Anisotropic Rabi model with a Stark term and a Kerr term: lowest level of a sector

A doublet (σz = ±1, σ₊ = σ₋† = |↑⟩⟨↓|) couples to an untruncated oscillator a. In units of a's quantum,
H = a†a + 0.25σz + 0.5σz a†a + 0.25a†²a² + 0.8(aσ₊ + a†σ₋) + 1.5(a†σ₊ + aσ₋).
Enclose the lowest energy E among the states that H connects to |0,↑⟩ (no quanta).

Bounds, which may include a small safety margin, are rounded outwards (lower ones down, upper ones up). Gaps, misses and percentage errors come from the printed numbers.

aσ₋ annihilates |0,↑⟩, and a†σ₋ and a†σ₊ alternately generate |0,↑⟩, |1,↓⟩, |2,↑⟩, |3,↓⟩, |4,↑⟩, …. In this chain d(n) = ⟨n|H|n⟩ and β(n) = ⟨n−1|H|n⟩², counting sites from 0.
|2j,↑⟩: d(2j) = 2j + 0.25 + 0.5(2j) + 0.25(2j)(2j−1) = j² + 2.5j + 0.25, β(2j) = 2.25(2j).
|2j+1,↓⟩: d(2j+1) = (2j+1) − 0.25 − 0.5(2j+1) + 0.25(2j+1)(2j) = j² + 1.5j + 0.25, β(2j+1) = 0.64(2j+1).
Thus d = 0.25, 0.25, 3.75, 2.75, 9.25, 7.25, 16.75, 13.75, … and β = 0, 0.64, 4.5, 1.92, 9, 3.2, 13.5, 4.48, ….

For any weight q > 0, a link can lower the energy by at most qψ(n)² + (β/q)ψ(n−1)², by a completed square. So H ≥ diag R, with R(n) = d(n) − q(n) − β(n+1)/q(n+1) and q(0) = 0. The weights q(2j) = 2(2j) and q(2j+1) = 0.625(2j+1) give
R(2j) = j² + 2.5j + 0.25 − 2(2j) − 1.024 = j² − 1.5j − 0.774,
R(2j+1) = j² + 1.5j + 0.25 − 0.625(2j+1) − 1.125 = j² + 0.25j − 1.5.
So R = −0.774, −1.5, −1.274, −0.25, 0.226, … and E ≥ R(1) = −1.5.

Now keep sites 0 to 5 exact. For the tail, q(2j) = 2(2j) and q(2j+1) = 0.8(2j+1) give
R(2j) = j² + 2.5j + 0.25 − 2(2j) − 0.8 = j² − 1.5j − 0.55,
R(2j+1) = j² + 1.5j + 0.25 − 0.8(2j+1) − 1.125 = j² − 0.1j − 1.675.
Beyond site 5, R(n) ≥ R(6) = 3.95 ≥ x = −1.222, so there the pivots of H − x, eliminated inwards by p(n) = d(n) − x − β(n+1)/p(n+1), are at least q(n). From q(6) = 12, rounding down:
p(5): 8.472 − 13.5/12 → 7.347
p(4): 10.472 − 3.2/7.347 → 10.036
p(3): 3.972 − 9/10.036 → 3.075
p(2): 4.972 − 1.92/3.075 → 4.347
p(1): 1.472 − 4.5/4.347 → 0.436
p(0): 1.472 − 0.64/0.436 → 0.004
All are positive, so E ≥ −1.222. The state ψ = (27, −50, 24, −11, 3, −1) has Σψ² = 3936 and Σdψ² = 182.25 + 625 + 2160 + 332.75 + 83.25 + 7.25 = 3390.5, and the links subtract 2(1350√0.64 + 1200√4.5 + 264√1.92 + 33√9 + 3√3.2) ≥ 8191.5, so ⟨H⟩ ≤ (3390.5 − 8191.5)/3936 ≤ −1.219.

The coupling lowers the level by S = d(0) − E ≈ 1.47. Each row is a separate certificate, whose pivots keep more digits than the worked ones.
last site kept | lower (pivots) | upper (chain cut there) | gap/S | time
1 | −1.30 | −0.54 | 0.52 | 3 ms
2 | −1.25 | −1.13 | 0.082 | 4 ms
3 | −1.229 | −1.199 | 0.020 | 3 ms
5 | −1.22063 | −1.22047 | 1.1e-4 | 3 ms
6 | −1.2205747 | −1.2205694 | 3.6e-6 | 3 ms
8 | −1.2205714374 | −1.2205714346 | 1.9e-9 | 3 ms

The bound −1.5 misses by 19% of S, of which 76% is ⟨R⟩ − R(1) and 24% the dropped squares. Uncertified, ⟨a†a⟩ ≈ 1.03 and ⟨σz⟩ ≈ −0.321.

Site 0 has the same d as a neighbour, so nondegenerate perturbation theory about it doesn't exist. Without the even links (rotating-wave approximation) the lowest level is in the pair |0,↑⟩, |1,↓⟩, at 0.25 − √(0² + 0.64) ≈ −0.5500, which is too high by 46% of S.

With the couplings scaled by λ, new round weights, and the miss and S taken from each row's upper bound:
λ | bound from the least R | E | its miss/S
0.25 | −0.0038 | [0.0083, 0.0084] | 5.0%
0.5 | −0.3900 | [−0.3195, −0.3194] | 12%
1.5 | −2.750 | [−2.396, −2.395] | 13%
2 | −4.350 | [−3.790, −3.789] | 14%
3 | −7.700 | [−7.120, −7.119] | 7.9%